TE gap above band 1 of a hexagonal photonic crystal of round holes, with plane group p3

Light in the plane of an infinite crystal obeys −∇·(∇H/ε) = (2πν)² H, for the field perpendicular to the plane, where ν is 1 over the vacuum wavelength. The cell is spanned by two unit vectors 120° apart. With centres in fractional coordinates, ε = 1 in a disc of radius 0.08 centred at (0, 0); ε = 1 in discs of radius 0.16 centred at (1/2, 0.1), (0.6, 1/2) and (0.9, 0.4); and ε = 12 elsewhere. Bound max ν₁(k) and min ν₂(k) over the Brillouin zone.

Bounds, including that on |k|, are rounded outwards (lower ones down, upper ones up). So are the percentages that bound gap/midgap, which come from the printed bounds on ν.

Wave vectors are listed in the reciprocal basis, so exp(2πi G·r) is periodic for integers G = (h, j), and |G|² = (4/3)[h² + hj + j²]. The discs fill f = π×0.08²/(√3/2) ≈ 0.02322 and 3×π×0.16²/(√3/2) ≈ 0.2786 of the cell. So 1/ε has mean 0.3600 and Fourier coefficients (11/12) × Σ f F S, where F = 2J₁(x)/x at x = 2π|G| × radius, and S is the mean of exp(−2πi G·r) over the centres. These are the first few, with each entry calculated from unrounded values:

G | G² | x | F | S | coefficient
(1, 0) | 4/3 | 0.58, 1.16 | 0.958, 0.841 | 1, −0.333 + 0.392i | −0.0512 + 0.0841i
(1, 1) | 4 | 1.01, 2.01 | 0.879, 0.573 | 1, −0.103 − 0.317i | 0.0036 − 0.0464i
(2, 0) | 16/3 | 1.16, 2.32 | 0.841, 0.462 | 1, 0.539 | 0.0815
(1, 2) | 28/3 | 1.54, 3.07 | 0.733, 0.203 | 1, −0.476 + 0.830i | −0.0091 + 0.0431i
(2, 1) | 28/3 | 1.54, 3.07 | 0.733, 0.203 | 1, 0.270 − 0.196i | 0.0296 − 0.0102i
(3, 0) | 12 | 1.74, 3.48 | 0.666, 0.083 | 1, −0.333 + 0.634i | 0.0071 + 0.0135i
(2, 2) | 16 | 2.01, 4.02 | 0.573, −0.037 | 1, −0.064 − 0.438i | 0.0128 + 0.0041i

Write [g] for a function's matrix in the kept plane waves. Ritz's method, with [1/ε], gives upper bounds. By Cauchy–Schwarz, multiplication by a positive g is at least the operator that is [1/g]⁻¹ on those waves and 0 on the rest. Apply that to g = 1/ε − 1/c, with a constant c > 12. The omitted waves then decouple and see ε = c. So replacing [1/ε] by 1/c + [1/g]⁻¹ gives lower bounds, so long as each omitted wave has |k + G|² ≥ cν².

For example, at k = (1/2, 0) keep the two waves with |k + G|² = 1/3, the next having 1. The better standing wave puts 0.3018 − 0.1074 of its squared gradient in the discs, so ν₁² ≤ (1/3)×(0.1944/1 + 0.8056/12), or ν₁ ≤ 0.296. For ν = 0.177, c ≈ 31.92, and the replacement's smaller eigenvalue is 1/c + 1/(0.1944×1.0323 + 0.8056×19.229) ≈ 0.09506, at least ν²/|k|² ≈ 0.09399. So ν₁ ≥ 0.177 there.

Symmetry and time reversal leave 1/6 of the zone, a triangle with corners Γ = (0, 0), K′ = (2/3, −1/3) and K = (1/3, 1/3). There |k| ≤ 0.6667, so c = (least omitted |G| − 0.6667)²/0.39², rounded down, serves up to ν = 0.39. The usual inverse rule, [ε]⁻¹, is the limit c → ∞, which has no such guarantee. Where a coarse search puts the edges:

waves | next G² | c | ν₁ at K′ | ν₂ at M = (1/2, 0) | ν₂ by the inverse rule | time
19 | 28/3 | 37.5 | [0.210, 0.255] | [0.218, 0.331] | 0.230 | 7 ms
61 | 76/3 | 125 | [0.216, 0.232] | [0.242, 0.292] | 0.244 | 16 ms
199 | 76 | 426 | [0.2181, 0.2253] | [0.245, 0.276] | 0.246 | 0.2 s
595 | 676/3 | 1352 | [0.2183, 0.2223] | [0.246, 0.264] | 0.247 | 2.6 s

With 595 waves, the symmetry points and corners have:

k | vacuum ν² | ν₁ | ν₂
Γ | 0, 4/3 (×6) | [0.000, 0.001] | [0.364, 0.371]
M = (1/2, 0) | 1/3 (×2) | [0.192, 0.197] | [0.246, 0.264]
K′ | 4/9 (×3) | [0.218, 0.223] | [0.261, 0.274]

The quadratic form is convex in k. So on a triangle, the top Ritz value in the centre's lowest state is greatest at a corner, and bounds ν₁ from above. Five triangles give ν₁ ≤ 0.288:

corners | its ν there
Γ, (1/3, −1/6), (1/6, 1/6) | 0.089, 0.158, 0.158
(1/6, 1/6), (1/3, −1/6), (1/3, 1/12) | 0.148, 0.161, 0.178
(1/6, 1/6), (1/3, 1/12), K | 0.155, 0.178, 0.268
(1/3, −1/6), (1/2, 0), K | 0.212, 0.217, 0.288
(1/3, −1/6), K′, (1/2, 0) | 0.179, 0.264, 0.233

For ν₂, take the lower-bound form, replace it by its tangent in k at the centre, and add a large penalty, of rank one, on its own lowest state there. The least eigenvalue is then at most ν₂², and concave in k, so it's least at a corner. Five triangles give ν₂ ≥ 0.181:

corners | its ν there
Γ, (1/3, −1/6), (1/6, 1/6) | 0.351, 0.303, 0.303
(1/6, 1/6), (1/3, −1/6), (1/3, 1/12) | 0.311, 0.302, 0.272
(1/6, 1/6), (1/3, 1/12), K | 0.311, 0.273, 0.219
(1/3, −1/6), (1/2, 0), K | 0.276, 0.230, 0.181
(1/3, −1/6), K′, (1/2, 0) | 0.302, 0.226, 0.215

Now bisect the worst cell repeatedly, each half keeping its parent's bound if that is better.

triangles | max ν₁ ≤ | min ν₂ ≥ | gap/midgap ≥ | time
1 + 1 | 0.315 | 0.060 | not proved | 1.9 s
5 + 5 | 0.288 | 0.181 | not proved | 11 s
20 + 20 | 0.228 | 0.240 | 5.1% | 43 s
80 + 80 | 0.223 | 0.246 | 9.8% | 160 s

So 0.223 < ν < 0.246 has no TE mode. Conversely ν₁ ≥ 0.2183 at K′ and ν₂ ≤ 0.264 at M = (1/2, 0), which encloses both edges and limits the ratio to 19.0%. Before rounding, the cutoff's uncertainty in those two levels makes up nearly all of the enclosures' combined width. The Ritz states of ν₁ at K and ν₂ at M = (1/2, 0) hold 95% and 73% of their electric energy where ε = 12.

TM modes fill this gap: band 2 runs from below 0.204 at M = (1/2, 0) to above 0.347 at Γ.

With 301 waves and other sizes:

radius | max ν₁ | min ν₂
0.065, 0.145 | [0.212, 0.218] | [0.226, 0.244]
0.075, 0.155 | [0.216, 0.222] | [0.238, 0.262]
0.085, 0.165 | [0.220, 0.227] | [0.253, 0.281]
0.095, 0.175 | [0.225, 0.233] | [0.273, 0.298]

Raising ε anywhere lowers every frequency, so 0.227 < ν < 0.238 stays free of TE modes even if each radius errs independently by up to 0.005.